Bounds on the charge gap of a C₁₃H₁₃ radical with one hexagon in the Hubbard model

The molecule is C₁₃H₁₃, with the SMILES [CH2]C(=C)C(=C)c1cccc(C=C)c1. Its 13 carbons, numbered in that order, have one π orbital each, and the 13 bonds are 1–2–3, 4–5, 6–7–…–12, 2–4, 4–6, 6–13 and 10–13. The Hamiltonian is H = −t Σ hᵢⱼ + U Σ nᵢ↑nᵢ↓, where hᵢⱼ = Σσ (c†ᵢσ cⱼσ + h.c.) hops along a bond. Here t = 1 and U = 1.5, so energies are in units of t.

E(N) is the lowest energy of this finite lattice model with N π electrons and any spin. We bound Δ = E(14) + E(12) − 2E(13), the model's ionization energy less its electron affinity.

Bounds are rounded outwards (lower ones down, upper ones up). Differences and percentages come from the printed numbers.

The Hückel levels are ±2.2960, ±1.9087, ±1.4142, ±1.1227, ±0.6947, ±0.5852 and 0, so 13 free electrons leave an open shell, with one in the orbital at 0. Atom by atom, the frontier orbital is (0.71, 0, −0.71, 0, 0, 0, 0, 0, 0, 0, 0, 0, 0) at 0. The graph is bipartite, so particle–hole symmetry gives E(14) = E(12) + 1.5.

energy | N = 12 | N = 13 | N = 14 | second difference
free electrons | −16.0430 | −16.0430 | −16.0430 | 0.0000
least interaction energy | 0 | 0 | 1.5 | 1.5
best determinant found (upper bounds) | −11.751 | −11.403 | −10.251 | 0.804
matrix-product state (upper bounds) | −12.291 | −11.923 | −10.791 | 0.764

To prove Δ > 0, lower bounds on E(12) and E(14) must add up to more than 2×(−11.923) = −23.846. For each N we minimize ⟨H⟩ over moments for which ⟨A†B⟩ is a positive semidefinite matrix and ⟨A†(Σnᵢ − N)⟩ = 0, averaging over the symmetry (1↔3), and verify the dual solution in interval arithmetic. For N = 13 every multiplet has a member with total Sᶻ = ½, so that is fixed too. Rung 0 draws A and B from 1, cᵢσ, nᵢ, nᵢ↑nᵢ↓, cᵢ↑cᵢ↓ and the spins Sᵢ, and each later rung adds a family, all together with adjoints, spin-rotated images and i ↔ j.

rung | added | most moments | seconds | E(12) ≥ | E(13) ≥ | E(14) ≥ | Δ ≥ | Δ ≤
0 | – | 559 | 0.7 | −16.043 | −16.043 | −14.543 | −6.740 | 9.004
1 | nᵢ↓cᵢ↑ on the 13 atoms | 759 | 1.1 | −12.799 | −12.234 | −11.299 | −0.252 | 1.386
2 | Sᶻᵢcⱼ↑ + S⁻ᵢcⱼ↓ on the 13 bonds | 1526 | 5.8 | −12.471 | −12.037 | −10.971 | 0.404 | 0.992
3 | Sᶻᵢcₖ↑ + S⁻ᵢcₖ↓ on the 17 pairs i, k two bonds apart | 3271 | 42 | −12.386 | −11.986 | −10.886 | 0.574 | 0.890
4 | c†ᵢσ cⱼσ′ and cᵢσ cⱼσ′ on the 13 bonds | 4218 | 81 | −12.381 | −11.982 | −10.881 | 0.584 | 0.882

Rung 2 is the first to prove Δ > 0. By the last, 13 electrons are favoured over both 12 and 14 for every chemical potential between −11.923 + 12.381 = 0.458 and −10.881 + 11.923 = 1.042. The last brackets on the three energies are 0.090, 0.059 and 0.090 wide, which makes that on Δ 0.298 wide, or 39% of the trial states' |Δ|.

Rung 2 gives these bounds when it is told less about the sector.

rung 2 with | E(12) ≥ | E(13) ≥ | E(14) ≥ | Δ ≥ | Δ ≤
no condition on Sᶻ | −12.471 | −12.070 | −10.971 | 0.404 | 1.058
only ⟨Σnᵢ⟩ = N | −12.471 | −12.070 | −10.971 | 0.404 | 1.058

These are some of the last rung's uncertified moments, with the symmetry-averaged trial states' in brackets.

moment | N = 12 | N = 13 | N = 14
⟨n₁⟩ | 0.681 (0.585) | 1.000 (1.000) | 1.319 (1.415)
⟨n₂⟩ | 0.896 (0.884) | 1.000 (1.000) | 1.104 (1.116)
⟨n₄⟩ | 0.973 (0.994) | 1.000 (1.000) | 1.026 (1.006)
⟨n₅⟩ | 0.928 (0.957) | 1.000 (1.000) | 1.072 (1.043)
⟨n₆⟩ | 0.982 (0.999) | 1.000 (1.000) | 1.018 (1.000)
⟨n₇⟩ | 0.970 (0.999) | 1.000 (1.000) | 1.030 (1.002)
⟨n₈⟩ | 0.987 (1.000) | 1.000 (1.000) | 1.013 (0.999)
Σ⟨nᵢ↑nᵢ↓⟩ | 1.966 (2.136) | 2.304 (2.373) | 2.966 (3.136)

For other values of U rung 2 gives:

U | E(12) | E(13) | E(14) | Δ ≥ | trial Δ | Δ ≤
1 | [−13.489, −13.419] | [−13.228, −13.171] | [−12.489, −12.419] | 0.364 | 0.504 | 0.618
2 | [−11.626, −11.137] | [−10.980, −10.797] | [−9.626, −9.137] | 0.342 | 1.320 | 1.686
4 | [−9.252, −8.419] | [−7.864, −7.410] | [−5.252, −4.419] | 0.316 | 1.982 | 2.890
8 | [−6.905, −5.832] | [−4.738, −4.205] | [1.095, 2.168] | 2.600 | 4.746 | 5.812
16 | [−5.191, −4.129] | [−2.528, −2.186] | [10.809, 11.871] | 9.990 | 12.114 | 12.798